Temple's bound for H₇⁶⁺ as a piece of the simple cubic lattice

Nuclei 1–7, each of charge 1, are fixed at (0,0,0), (0,0,1), (1,0,0), (1,0,1), (1,1,0), (1,1,1) and (2,1,1), in units of 3. An electron in ℝ³, at distances r₁, …, r₇ from them, has H = −½Δ − 1/r₁ − … − 1/r₇ in atomic units. We enclose its ground energy E from a trial function's mean ⟨H⟩ and variance σ².

Bounds are rounded outwards (lower ones down, upper ones up), and gaps come from the printed numbers. Each basis's ⟨H⟩ and Eckart's numerator are rounded up, and ρ and Eckart's denominator down.

The point group is C₁, and no two sites are equivalent. The distances, which the sums use unrounded, are
site | to 1 | to 2 | to 3 | to 4 | to 5 | to 6 | to 7 | others' charge/distance, summed | ⟨H⟩ in its 1s orbital
1 | 0 | 3 | 3 | 4.24 | 4.24 | 5.20 | 7.35 | 1.47 | −1.96
2 | 3 | 0 | 4.24 | 3 | 5.20 | 4.24 | 6.71 | 1.48 | −1.97
3 | 3 | 4.24 | 0 | 3 | 3 | 4.24 | 5.20 | 1.66 | −2.15
4 | 4.24 | 3 | 3 | 0 | 4.24 | 3 | 4.24 | 1.71 | −2.20
5 | 4.24 | 5.20 | 3 | 4.24 | 0 | 3 | 4.24 | 1.57 | −2.06
6 | 5.20 | 4.24 | 4.24 | 3 | 3 | 0 | 3 | 1.66 | −2.15
7 | 7.35 | 6.71 | 5.20 | 4.24 | 4.24 | 3 | 0 | 1.28 | −1.78

If ρ is at most the next level, then ⟨(H−E)(H−ρ)⟩ ≥ 0, so E ≥ ⟨H⟩ − σ²/(ρ − ⟨H⟩) once ⟨H⟩ < ρ. Birman–Schwinger with N Sturmian shells on each of the 7 sites and a bounded tail certifies these floors under the first three levels:
N | lowest | second | third | time
2 | −4.51 | −4.51 | −4.51 | 30 ms
4 | −2.64 | −2.55 | −2.52 | 80 ms
6 | −2.45 | −2.24 | −2.20 | 0.4 s
8 | −2.420 | −2.185 | −2.148 | 3.0 s
So take ρ = −2.19.

As a first trial function u, add up
2e^(−0.6r₁²);
3e^(−0.6r₂²);
e^(−0.08r₃²) + 8e^(−0.6r₃²);
e^(−0.08r₄²) + 10e^(−0.6r₄²);
5e^(−0.6r₅²);
e^(−0.08r₆²) + 7e^(−0.6r₆²);
e^(−0.6r₇²).
With T = −½Δ and V = T − H, normalized u has ⟨T⟩ = 0.3501, ⟨V⟩ = 2.6166, ‖Tu‖² = 0.452, 2⟨Tu,Vu⟩ = 2.449 and ⟨V²⟩ = 7.543. So ⟨H⟩ is in [−2.2665, −2.2664] and σ² = ‖Hu‖² − ⟨H⟩² ≈ 0.452 − 2.449 + 7.543 − 5.137, from unrounded integrals, is at most 0.410, which gives E ≥ −2.2665 − 0.410/0.0764 ≥ −7.64.

Now give each site Gaussians with exponents 0.015×2.5ʲ, j = 0–31 for s, 1–10 for p, 1–6 for d and 2–4 for f; the interval integrals take 28 s. Temple uses the Ritz vector, and Lehmann's bound is Temple's maximized over the basis, which grows in j or in angular momentum, whichever gives the smaller σ². The split is the percentage of σ² within 0.15 of a site, from 0.15 to 1.5, and beyond 1.5 (uncertified).
basis | size | ⟨H⟩ | σ² ≤ | split | Temple | Lehmann | its gap/(−E)
s, j≤3 | 28 | −2.284 | 0.309 | 30/49/21 | −5.58 | −5.48 | 133%
sp, j≤3 | 91 | −2.351 | 0.214 | 37/52/11 | −3.69 | −3.58 | 51%
sp, j≤6 | 175 | −2.401 | 0.175 | 84/13/3 | −3.24 | −3.07 | 28%
sp, j≤10 | 287 | −2.403 | 0.0432 | 83/5/12 | −2.61 | −2.60 | 8.2%
sp, j≤15 | 322 | −2.4031 | 0.0112 | 34/18/48 | −2.456 | −2.451 | 2.0%
spd, j≤15 | 532 | −2.4072 | 0.00401 | 92/2/6 | −2.426 | −2.426 | 0.78%
spd, j≤20 | 567 | −2.40720 | 0.000696 | 55/14/31 | −2.4105 | −2.4102 | 0.12%
spd, j≤25 | 602 | −2.40720 | 0.000362 | 14/26/60 | −2.4089 | −2.4087 | 0.062%
spdf, j≤25 | 749 | −2.407287 | 7.12×10⁻⁵ | 58/21/21 | −2.40762 | −2.40758 | 0.012%
spdf, j≤31 | 791 | −2.407287 | 3.56×10⁻⁵ | 15/42/43 | −2.40746 | −2.40742 | 0.0055%
In the last row Temple's bound is 3.56×10⁻⁵/0.217 ≈ 0.00016 under ⟨H⟩, and beats the Sturmian floor −2.420.

Raising the top exponent from 13970 to 1.4×10⁶ divides σ² by 5.8 and lifts Temple's bound by 0.016, while the unrounded ⟨H⟩ moves by 1×10⁻⁸. A missing cusp costs variance in proportion to (charge × ψ)² at the site. The best ψ has |ψ| = 0.089 at {1}, |ψ| = 0.10 at {2}, |ψ| = 0.25 at {3}, |ψ| = 0.30 at {4}, |ψ| = 0.16 at {5}, |ψ| = 0.22 at {6} and |ψ| = 0.035 at {7}, which, counting every site, predicts shares of 3%, 4%, 25%, 37%, 10%, 20% and <1%; within 0.15 of the sites, the row spd, j≤15 has 3%, 4%, 25%, 37%, 10%, 20% and 1%.

Leaving out some of the 791 functions moves the two unrounded bounds as follows:
left out | ⟨H⟩ rises by | Lehmann falls by
j>10 | 9.2×10⁻⁶ | 0.15
exponents up to 0.0375 | 2.0×10⁻⁷ | 4.1×10⁻⁶
p | 0.0025 | 0.039
d | 0.0028 | 0.020
f | 8.5×10⁻⁵ | 0.0010
those on {1} | 0.0014 | 0.0042
those on {2} | 0.0017 | 0.0066
those on {3} | 0.0096 | 0.018
those on {4} | 0.015 | 0.045
those on {5} | 0.0041 | 0.012
those on {6} | 0.0076 | 0.010
those on {7} | 0.00023 | 0.0016

The second level's floor from N = 4, −2.55, is under E itself and can't serve as ρ. With ρ = −2.24 from N = 6, Temple's last gap would be 0.00021 in place of 0.00016. Lehmann's method with two levels under ρ = −2.15 gives E ≥ −2.40740. Its floor for the second level, with the second Ritz value, puts that level in [−2.1644, −2.1610], which is [0.2428, 0.2464] above E. By Eckart's inequality, at most (⟨H⟩ − E)/(ρ − E) ≤ 0.00012/0.217 ≤ 0.00056 of the last Ritz vector's squared norm lies outside the true state. Altogether −2.4074 ≤ E ≤ −2.407287.